3-state Potts chain, with J₁, J₃ and h

Each site of an infinite chain has a colour s, which is a, b or c. The energy is the sum over i of w = J₁δ(sᵢ₋₁, sᵢ) + J₃δ(sᵢ₋₃, sᵢ) − hδ(sᵢ, a). Bound the least energy per site, E₀, over all sequences, for (J₁, J₃, h) = (2, −2, 1), (2, −5, 1) and (9, −1, 6).

The colours other than a are equivalent, so after each step they are renamed in order of first appearance in the state. A sequence is a walk v → v′ on 14 states, the last three symbols, and w(x) is the cost of appending x. For any function u, u(v′) − u(v) telescopes, so E₀ ≥ min [w + u(v′) − u(v)] over all steps. Any cycle's mean cost is an upper bound, and the best u reaches the minimum mean cycle.

For (2, −2, 1), no step is cheaper than appending a to aab, so E₀ ≥ −2 − 1 = −3. Howard's policy iteration chooses one step p from each state, at first the cheapest. It keeps the best cycle, reroutes the states that miss it, and solves u(v) = w − (cycle mean) + u(v′) along p. The next round takes the steps of least w + u(v′). The table gives each round's p, after rerouting, and its u.

v | w(a) | w(b) | w(c) | p₁ | u₁ | p₂ | u₂ | p₃ | u₃
aaa | −1 | 0 | 0 | b | 14/3 | b | 14/3 | b | 13/3
aab | −3 | 2 | 0 | c | 7/3 | c | 7/3 | a | 2
aba | −1 | 0 | 0 | a | 4 | c | 8/3 | c | 8/3
abb | −3 | 2 | 0 | a | 5 | c | 13/3 | a | 2
abc | −3 | 0 | 2 | a | 0 | a | 0 | a | 0
baa | 1 | −2 | 0 | b | 8/3 | b | 8/3 | b | 7/3
bab | −1 | 0 | 0 | a | 16/3 | c | 7/3 | c | 7/3
bac | −1 | −2 | 2 | b | 1/3 | b | 1/3 | b | 1/3
bba | 1 | −2 | 0 | b | 17/3 | c | 8/3 | c | 8/3
bbb | −1 | 0 | 0 | a | 7 | c | 13/3 | a | 4
bbc | −1 | −2 | 2 | b | 7/3 | a | 2 | a | 2
bca | 1 | −2 | 0 | b | 2/3 | b | 2/3 | b | 2/3
bcb | −1 | 0 | 0 | a | 2 | a | 2 | a | 2
bcc | −1 | −2 | 2 | b | 8/3 | b | 7/3 | b | 7/3

Gaps are relative to the full range of the energy per site, from the minimum to the maximum mean cycle, 11/3.
Round 1: repeating (abc) gives E₀ ≤ −7/3. A worst step, bab → abc, gives E₀ ≥ −16/3, a gap of 82%.
Round 2: repeating (abc) gives E₀ ≤ −7/3. The worst step, abb → bba, gives E₀ ≥ −3 + 8/3 − 13/3 = −14/3, a gap of 64%.
Round 3: repeating (abc) gives E₀ ≤ −7/3. Take u = u₃. Then no excess Δ = w + u(v′) − u(v) + 7/3 is negative:

v | u | Δ(a) | Δ(b) | Δ(c)
aaa | 13/3 | 4/3 | 0 | 0
aab | 2 | 0 | 13/3 | 1/3
aba | 8/3 | 1 | 2 | 0
abb | 2 | 0 | 19/3 | 7/3
abc | 0 | 0 | 13/3 | 20/3
baa | 7/3 | 16/3 | 0 | 2
bab | 7/3 | 5/3 | 2 | 0
bac | 1/3 | 11/3 | 0 | 6
bba | 8/3 | 3 | 0 | 0
bbb | 4 | 0 | 7/3 | 1/3
bbc | 2 | 0 | 1/3 | 14/3
bca | 2/3 | 5 | 0 | 4
bcb | 2 | 0 | 8/3 | 7/3
bcc | 7/3 | 5/3 | 0 | 6

Δ vanishes along abc → bca → bac → abc, which repeats (abc), so E₀ = (3J₃ − h)/3 = −7/3. No other cycle ties. Now vary h alone. As E₀ is concave, certificates at the crossings and limits (not shown) prove the whole table.

a ground state | E₀ | range
(bbc) | −4/3 | h ≤ −2
(abc) | (−6 − h)/3 | −2 ≤ h ≤ 2
(aab) | (−4 − 2h)/3 | 2 ≤ h ≤ 4
(a) | −h | h ≥ 4

For (2, −5, 1), no step is cheaper than appending a to aab, so E₀ ≥ −5 − 1 = −6.

v | w(a) | w(b) | w(c) | p₁ | u₁ | p₂ | u₂ | p₃ | u₃
aaa | −4 | 0 | 0 | b | 32/3 | b | 32/3 | b | 31/3
aab | −6 | 2 | 0 | c | 16/3 | c | 16/3 | a | 5
aba | −4 | 0 | 0 | a | 7 | c | 17/3 | c | 17/3
abb | −6 | 2 | 0 | a | 5 | a | 5 | a | 5
abc | −6 | 0 | 2 | a | 0 | a | 0 | a | 0
baa | 1 | −5 | 0 | b | 17/3 | b | 17/3 | b | 16/3
bab | −1 | −3 | 0 | c | 16/3 | c | 16/3 | c | 16/3
bac | −1 | −5 | 2 | b | 1/3 | b | 1/3 | b | 1/3
bba | 1 | −5 | 0 | b | 17/3 | b | 17/3 | b | 17/3
bbb | −1 | −3 | 0 | a | 10 | a | 10 | a | 10
bbc | −1 | −5 | 2 | a | 5 | a | 5 | a | 5
bca | 1 | −5 | 0 | b | 2/3 | b | 2/3 | b | 2/3
bcb | −1 | −3 | 0 | b | 23/3 | a | 5 | a | 5
bcc | −1 | −5 | 2 | b | 16/3 | b | 16/3 | b | 16/3

Gaps are relative to the full range, 20/3.
Round 1: repeating (abc) gives E₀ ≤ −16/3. The worst step, bcb → bca, gives E₀ ≥ −1 + 2/3 − 23/3 = −8, a gap of 40%.
Round 2: repeating (abc) gives E₀ ≤ −16/3. The worst step, aab → aba, gives E₀ ≥ −6 + 17/3 − 16/3 = −17/3, a gap of 5.0%.
Round 3: repeating (abc) gives E₀ ≤ −16/3. Take u = u₃. Then no excess Δ = w + u(v′) − u(v) + 16/3 is negative:

v | u | Δ(a) | Δ(b) | Δ(c)
aaa | 31/3 | 4/3 | 0 | 0
aab | 5 | 0 | 22/3 | 1/3
aba | 17/3 | 1 | 5 | 0
abb | 5 | 0 | 37/3 | 16/3
abc | 0 | 0 | 31/3 | 38/3
baa | 16/3 | 34/3 | 0 | 5
bab | 16/3 | 14/3 | 2 | 0
bac | 1/3 | 29/3 | 0 | 12
bba | 17/3 | 6 | 0 | 0
bbb | 10 | 0 | 7/3 | 1/3
bbc | 5 | 0 | 1/3 | 23/3
bca | 2/3 | 11 | 0 | 10
bcb | 5 | 0 | 8/3 | 16/3
bcc | 16/3 | 14/3 | 0 | 12

Δ vanishes along abc → bca → bac → abc, which repeats (abc), so E₀ = (3J₃ − h)/3 = −16/3. No other cycle ties. Now vary h alone.

a ground state | E₀ | range
(bbc) | −13/3 | h ≤ −2
(abc) | (−15 − h)/3 | −2 ≤ h ≤ 2
(aab) | (−13 − 2h)/3 | 2 ≤ h ≤ 4
(a) | −3 − h | h ≥ 4

For (9, −1, 6), no step is cheaper than appending a to aab, so E₀ ≥ −1 − 6 = −7.

v | w(a) | w(b) | w(c) | p₁ | u₁
aaa | 2 | 0 | 0 | b | −1
aab | −7 | 9 | 0 | a | −4
aba | 2 | 0 | 0 | b | 0
abb | −7 | 9 | 0 | a | −5
abc | −7 | 0 | 9 | a | −5
baa | 3 | −1 | 0 | b | −2
bab | −6 | 8 | 0 | a | −3
bac | −6 | −1 | 9 | a | −3
bba | 3 | −1 | 0 | b | −1
bbb | −6 | 8 | 0 | a | −4
bbc | −6 | −1 | 9 | a | −4
bca | 3 | −1 | 0 | b | −1
bcb | −6 | 8 | 0 | a | −4
bcc | −6 | −1 | 9 | a | −4

Round 1: repeating (ab) gives E₀ ≤ −3. Take u = u₁. Then no excess Δ = w + u(v′) − u(v) + 3 is negative:

v | u | Δ(a) | Δ(b) | Δ(c)
aaa | −1 | 5 | 0 | 0
aab | −4 | 0 | 11 | 2
aba | 0 | 3 | 0 | 0
abb | −5 | 0 | 13 | 4
abc | −5 | 0 | 4 | 13
baa | −2 | 7 | 0 | 1
bab | −3 | 0 | 9 | 1
bac | −3 | 0 | 0 | 10
bba | −1 | 5 | 0 | 1
bbb | −4 | 0 | 11 | 3
bbc | −4 | 0 | 2 | 12
bca | −1 | 5 | 0 | 1
bcb | −4 | 0 | 11 | 3
bcc | −4 | 0 | 2 | 12

Δ vanishes along bab → aba → bab, which repeats (ab), so E₀ = −h/2 = −3. Other cycles, such as (abc) and (abac), have no excess either. In all, 7 steps on 5 states lie on such cycles. The largest eigenvalue of their adjacency matrix is the root 1.5413 of x⁵ − 2x³ − x² + 1, whose logarithm, 0.433, is the residual entropy per site. Now vary h alone.

a ground state | E₀ | range
(bc) | 0 | h ≤ −3
(abc) | (−3 − h)/3 | −3 ≤ h ≤ 6
(ab) | −h/2 | 6 ≤ h ≤ 12
(aab) | (6 − 2h)/3 | 12 ≤ h ≤ 18
(a) | 8 − h | h ≥ 18